N-representability conditions along a potential curve: starting from 5 electrons in 5 orbitals of Mg₂⁻ at 4.05 Å

We compare three geometries.
A. Mg₂⁻, with its nuclei 4.05 Å apart along z.
B. Mg₂⁻, with its nuclei 4.75 Å apart along z.
C. Mg₂⁻, with its nuclei 5.65 Å apart along z.

We keep 5 electrons in 5 localized ROHF/cc-pVTZ orbitals of the quartet, and freeze the other 20. Filled in the mean field: 1 = σ(Mg1–Mg2). Half filled: 2 = σ*(Mg1–Mg2), 3 = πx(Mg1–Mg2), 4 = πy(Mg1–Mg2). Empty: 5 = πx*(Mg1–Mg2).

H = Σ h_pq E_pq + ½ Σ (pq|rs)(E_pq E_rs − δ_qr E_ps), where E_pq = a_p†a_q + b_p†b_q, and a and b annihilate up and down electrons. Our bounds are for this finite model, defined by these rounded integrals, with h_pq = h_qp, (pq|rs) = (qp|rs) = (rs|pq) and all others zero. All energies are in millihartree. H leaves out the nuclear repulsion and the frozen electrons' energy, which change with the geometry, so only the gaps can be compared between geometries. Each integral is given at A/B/C.
h11 = −810/−758/−715, h22 = −748/−731/−708, h33 = −600/−563/−526, h44 = −600/−563/−526, h55 = −608/−585/−559
(11|11) = 205/190/179, (11|22) = 193/187/180, (11|33) = 168/157/148, (11|44) = 168/157/148, (11|55) = 188/179/170, (22|22) = 195/190/184, (22|33) = 160/154/147, (22|44) = 160/154/147, (22|55) = 185/179/172, (33|33) = 158/148/139, (33|44) = 144/136/128, (33|55) = 167/159/151, (44|44) = 158/148/139, (44|55) = 154/147/139, (55|55) = 190/182/174
(12|12) = 71/80/89, (13|13) = 25/23/21, (14|14) = 25/23/21, (15|15) = 24/25/26, (23|23) = 16/16/17, (24|24) = 16/16/17, (25|25) = 33/32/31, (34|34) = 7/6/6, (35|35) = 50/53/58, (45|45) = 5/5/5
(12|35) = 54/59/65, (13|25) = 27/26/24, (15|23) = 19/20/21

We want one set of conditions that bounds the energy E of the lowest quartet well at all three geometries. Which are needed where? The variational 2-RDM (two-electron reduced density matrix) lower bound, or bootstrap, is a semidefinite program. Its unknowns are the one- and two-body moments (expectation values), and it minimizes ⟨H⟩ under conditions that the true state meets. The moments that it finds, the minimizer, need not be those of any state. They can be taken real, and averaged over spin rotations and the changes of orbitals' signs that leave H unchanged. For an open shell, averaging over rotations makes the program smaller but the bound weaker. We start with the sum rules ⟨N⟩ = 5, ⟨E_pq N⟩ = 5⟨E_pq⟩ and ⟨S²⟩ = 15/4, and with ⟨O†O⟩ ≥ 0 for every O that removes two electrons (the P condition), adds two (Q) or moves one (G). At each step we try further conditions, going on to larger ones, up to a limit, if none gains much. We shortlist them by their results, and from that list keep the cheapest that lowers the largest gap at least two thirds as much as the best.

For orbital 1, say, α1 = a1†a1, β1 = b1†b1, α1′ = 1 − α1, n1 = E11, m1 = 2 − n1, q1 = n1 − 1, S1 is its spin, and z1 and s1 project on zero and single occupation. Numbers are computed in floating point unless they are called proved. Proved bounds are rounded outwards. Unproved energies and gains can be off by 1 in their last digit, as we round them so that they add up. Working uses the printed numbers, an expectation value given without working uses the unrounded moments, and a 0 may be a small number rounded.

The upper bounds come from trial states. Their main configurations are given as the number of electrons in each orbital, with their weights rounded down.
At A, the lowest quartet eigenvector is at −2032.545, with 21110 79.9%, 12011 17.6%, 10211 1.4%, 01112 0.92%.
At B, the lowest quartet eigenvector is at −1943.265, with 21110 71.5%, 12011 25.8%, 10211 1.3%, 01112 1.1%.
At C, the lowest quartet eigenvector is at −1862.693, with 21110 63.4%, 12011 34.0%, 01112 1.2%, 10211 1.2%.

Step 1. P, Q and G leave gaps of 9.627, 17.220 and 22.481.

We look at A. We show a few of the moments, rounded, in units of 10⁻⁴. We mostly pick ones that differ a lot from the trial state's, or that a test below depends on.
moment | meaning | trial state | minimizer
q2 | excess electrons in σ*(Mg1–Mg2) | 1628 | 5233
q4 | excess electrons in πy(Mg1–Mg2) | 0 | −1627
s2 | σ*(Mg1–Mg2) singly occupied | 8092 | 4428
s4 | πy(Mg1–Mg2) singly occupied | 10000 | 8322
m1q2 | holes in σ(Mg1–Mg2) times excess electrons in σ*(Mg1–Mg2) | 1628 | −672
E52² | a pair from σ*(Mg1–Mg2) to πx*(Mg1–Mg2) | 0 | −1848
E51E32 | electrons from σ(Mg1–Mg2) to πx*(Mg1–Mg2) and from σ*(Mg1–Mg2) to πx(Mg1–Mg2) | 0 | −1097
Against the trial state, the minimizer changes the terms of H that move no electrons by −28.85. Among the others, it saves most on moving two electrons from σ(Mg1–Mg2) and σ*(Mg1–Mg2) to πx(Mg1–Mg2) and πx*(Mg1–Mg2) (−7.65), then a pair from σ*(Mg1–Mg2) to πx*(Mg1–Mg2) (−6.10).

To find the numbered tests, we scan thousands of simple inequalities at the minimizer, and pick a few that it breaks, favouring short ones with a large estimated gain.

(1) An orbital that is empty or doubly occupied acts as a spin ½ (Anderson's pseudospin), which adding a pair flips. W = ¼[(n1 − 1)(n2 − 1) + (E12² + E21²)] is a product of the pseudospins of σ(Mg1–Mg2) and σ*(Mg1–Mg2). It is ¼ or −¾ if neither is singly occupied, and otherwise 0. So W ≤ ¼(1 − s2).
⟨¼(1 − s2) − W⟩ = ⟨¼ − ¼ q2 − ¼ s2 + ¼ m1q2 − ½ E21²⟩ = 2500 − ¼(5233) − ¼(4428) + ¼(−672) − ½(376) ≈ −271, which is impossible. The trial state gives 477. Mixing in 271/748 ≈ 36% of the trial state would repair it, so alone it can close at most that much of the gap.

We look at B. The unit is now 10⁻³.
moment | meaning | trial state | minimizer
q2 | excess electrons in σ*(Mg1–Mg2) | 245 | 583
s2 | σ*(Mg1–Mg2) singly occupied | 727 | 378
z1 | σ(Mg1–Mg2) empty | 12 | 25
S1·S4 | spin correlation of σ(Mg1–Mg2) and πy(Mg1–Mg2) | 68 | 101
E51E32 | electrons from σ(Mg1–Mg2) to πx*(Mg1–Mg2) and from σ*(Mg1–Mg2) to πx(Mg1–Mg2) | 0 | −143
Against the trial state, the minimizer changes the terms of H that move no electrons by −51.87. Among the others, it saves most on moving two electrons from σ(Mg1–Mg2) and σ*(Mg1–Mg2) to πx(Mg1–Mg2) and πx*(Mg1–Mg2) (−6.44), then a pair from σ*(Mg1–Mg2) to πx*(Mg1–Mg2) (−6.36), then two electrons from σ*(Mg1–Mg2) and πx(Mg1–Mg2) to σ(Mg1–Mg2) and πx*(Mg1–Mg2) (−2.80).

(2) The spin of πy(Mg1–Mg2) can couple to σ(Mg1–Mg2) only while that holds one electron, and S1·S4 is −¾ in a singlet and ¼ in a triplet. So S1·S4 ≤ ¼ s1.
⟨¼ s1 − S1·S4⟩ = ¼(366) − 101 = −9.5, which is impossible. The trial state gives 0.

We look at C.
moment | meaning | trial state | minimizer
q4 | excess electrons in πy(Mg1–Mg2) | 0 | −175
s2 | σ*(Mg1–Mg2) singly occupied | 647 | 374
s4 | πy(Mg1–Mg2) singly occupied | 1000 | 819
m1q3 | holes in σ(Mg1–Mg2) times excess electrons in πx(Mg1–Mg2) | −328 | 32
E52² | a pair from σ*(Mg1–Mg2) to πx*(Mg1–Mg2) | 0 | −202
Against the trial state, the minimizer changes the terms of H that move no electrons by −67.13. Among the others, it saves most on moving a pair from σ*(Mg1–Mg2) to πx*(Mg1–Mg2) (−6.25), then two electrons from σ(Mg1–Mg2) and σ*(Mg1–Mg2) to πx(Mg1–Mg2) and πx*(Mg1–Mg2) (−6.13), then two electrons from σ*(Mg1–Mg2) and πx(Mg1–Mg2) to σ(Mg1–Mg2) and πx*(Mg1–Mg2) (−3.53).

(3) The spin of πy(Mg1–Mg2) can couple to σ*(Mg1–Mg2) only while that holds one electron. So S2·S4 ≤ ¼ s2.
⟨¼ s2 − S2·S4⟩ = ¼(374) − 103 = −9.5, which is impossible. The trial state gives 0.

Erdahl's T1 condition is ⟨O†O + OO†⟩ ≥ 0 for any sum O of products of three annihilators. The three-body terms cancel.
(4) This tests the amplitude for moving two electrons from σ(Mg1–Mg2) and πx(Mg1–Mg2) to σ*(Mg1–Mg2) and πx*(Mg1–Mg2) with the T1 operators u = a1a3b3, v = a2b3a5 and w = b2a3a5, writing (u,v) for ⟨u†v + vu†⟩.
(u,u) = ⟨α1α3β3 + α1′α3′β3′⟩ = ⟨α1′ − α1′α3 − α1′β3 + α3β3⟩ = 208 − 80 − 144 + 7 = −9, which is already impossible
(v,v) = ⟨α2β3α5 + α2′β3′α5′⟩ = ⟨1 − α2 − β3 − α5 + α2β3 + α2α5 + β3α5⟩ = 1000 − 793 − 278 − 225 + 135 + 137 + 90 = 66
(w,w) = ⟨β2α3α5 + β2′α3′α5′⟩ = ⟨1 − β2 − α3 − α5 + β2α3 + β2α5 + α3α5⟩ = 1000 − 793 − 278 − 225 + 135 + 77 + 144 = 60
(u,v) = ⟨−a2†a5†a3a1⟩ = 14
(u,w) = ⟨−a5†b2†b3a1⟩ = −7
(v,w) = ⟨−a2†b3†b2a3⟩ = 64
For O = u − v + w, (O,O) = −9 + 66 + 60 − 2(14) + 2(−7) − 2(64) = −53, which is impossible. The trial state gives 176.

T2 is like T1, but for products of a creator followed by two annihilators. Three sets in braces give the orbitals for each of O's three factors. Doublet or quartet limits O to that spin. We can ask that a few orbitals have a positive reduced density matrix, with only the electron numbers and spins that the other orbitals can complete. Its higher moments are new unknowns, shared with any other condition on those orbitals.
A condition's cost is its number of Lagrange multipliers: one for an equation or inequality, and r(r + 1)/2 for each spin block with r rows, which makes 1000 for P, Q and G. Its gain is the rise in the bound when we add it and solve again.
To search for good orbitals for a type of condition, we estimate the gains of many choices at one geometry, solve with up to three of the most promising, and list the best at that geometry. Other candidates may just take the orbitals of a numbered test. In all we solve with 14 conditions, and list 10.
condition | cost | gain at A | gain at B | gain at C | largest gap
(1) alone | 1 | 0.701 | 0.513 | 0.468 | 22.013
(3) alone | 1 | 0.250 | 0.386 | 0.433 | 22.048
doublet T2 on {2}†{1}{4} | 3 | 0.484 | 0.680 | 0.773 | 21.708
(4) with any coefficients | 6 | 0.985 | 0.894 | 0.933 | 21.548
density matrix of {1,4} | 13 | 0.765 | 0.710 | 0.629 | 21.852
(1) for every choice of orbitals | 20 | 0.860 | 0.691 | 0.714 | 21.767
(3) for every choice of orbitals | 20 | 0.929 | 1.333 | 1.374 | 21.107
doublet T2 on {1,2}†{4}{1,2} | 36 | 1.554 | 1.905 | 2.064 | 20.417
T1 on {4}{1,2}{3,5} | 46 | 3.126 | 3.518 | 3.721 | 18.760
T2 on {1,2}†{4}{1,2} | 46 | 1.554 | 1.905 | 2.064 | 20.417
We keep T1 on {4}{1,2}{3,5}, and the gaps become 6.501, 13.702 and 18.760.

Step 2. The largest gap is at C. The unit is now 10⁻⁴.
moment | meaning | trial state | minimizer
q4 | excess electrons in πy(Mg1–Mg2) | 0 | −1288
m1q4 | holes in σ(Mg1–Mg2) times excess electrons in πy(Mg1–Mg2) | 0 | 198
S1·S3 | spin correlation of σ(Mg1–Mg2) and πx(Mg1–Mg2) | 0 | 937
S2·S5 | spin correlation of σ*(Mg1–Mg2) and πx*(Mg1–Mg2) | 0 | 920
E52² | a pair from σ*(Mg1–Mg2) to πx*(Mg1–Mg2) | 0 | −1687

(5) X = α4 + β4 − β1′ takes integer values, so X(X − 1) ≥ 0.
⟨½X(X − 1)⟩ = ⟨β1′ − β1′α4 − β1′β4 + α4β4⟩ = 2056 − 1381 − 774 + 8 = −91, which is impossible. The trial state gives 0.

(6) W = ¼[(n4 − 1)(n5 − 1) + (E45² + E54²)] is a product of the pseudospins of πy(Mg1–Mg2) and πx*(Mg1–Mg2). It is ¼ or −¾ if neither is singly occupied, and otherwise 0. So W ≤ ¼(1 − s4).
⟨¼(1 − s4) − W⟩ = ⟨¼ + ¼ q4 − ¼ s4 − ¼ q4n5 − ½ E54²⟩ = 2500 + ¼(−1288) − ¼(8697) − ¼(213) − ½(67) = −83, which is impossible. The trial state gives 0.

Braces limit O to some orbitals.
We solve with 16 conditions, and list 9.
condition | cost | gain at A | gain at B | gain at C | largest gap
T2 on {1}†{2}{3} | 4 | 0.043 | 0.074 | 0.084 | 18.676
doublet T2 on {5}†{3,4}{3,4} | 10 | 0.716 | 0.386 | 0.166 | 18.594
density matrix of {4,5} | 13 | 1.251 | 0.450 | 0.278 | 18.482
density matrix of {1,4} | 13 | 0.576 | 0.357 | 0.200 | 18.560
(5) for every choice of orbitals | 20 | 0.597 | 0.383 | 0.257 | 18.503
doublet T2 on {1,2}†{3}{1,2} | 36 | 0.337 | 0.506 | 0.613 | 18.147
T1 on {1,2,5} | 37 | 0.509 | 0.438 | 0.481 | 18.279
T2 on {1,2}†{3}{1,2} | 46 | 0.337 | 0.506 | 0.613 | 18.147
density matrix of {1,2,3,5} | 141 | 6.501 | 13.702 | 18.760 | 0.000
We keep the density matrix of {1,2,3,5}, and the gaps become 0.000, 0.000 and 0.000.

T2′ extends T2 by letting each of its two squares add its own single annihilators, on any of the same orbitals, to O.
The non-parallelity error, the largest gap less the smallest, has gone from 12.854 to 0.000. For comparison, P, Q and G would leave 3.962, 11.863 and 16.987 with all of T1 at a cost of 875, or 5.833, 13.014 and 17.994 with all of T2′ at a cost of 10455.

For the member of the multiplet with Sz = S, which S₊ annihilates, instead of the average over rotations, P, Q and G alone would cost 2795 and leave an energy gap of 0.000 at A, 0.000 at B and 0.000 at C.

For the conditions that we kept, the Lagrange multipliers write H as a constant plus terms with nonnegative expectation values (a sum-of-squares certificate, too long to print). Rounding them and the trial states, checking in exact arithmetic and rounding the result outwards proves −2032.546 ≤ E(A) ≤ −2032.545, −1943.266 ≤ E(B) ≤ −1943.265 and −1862.694 ≤ E(C) ≤ −1862.693.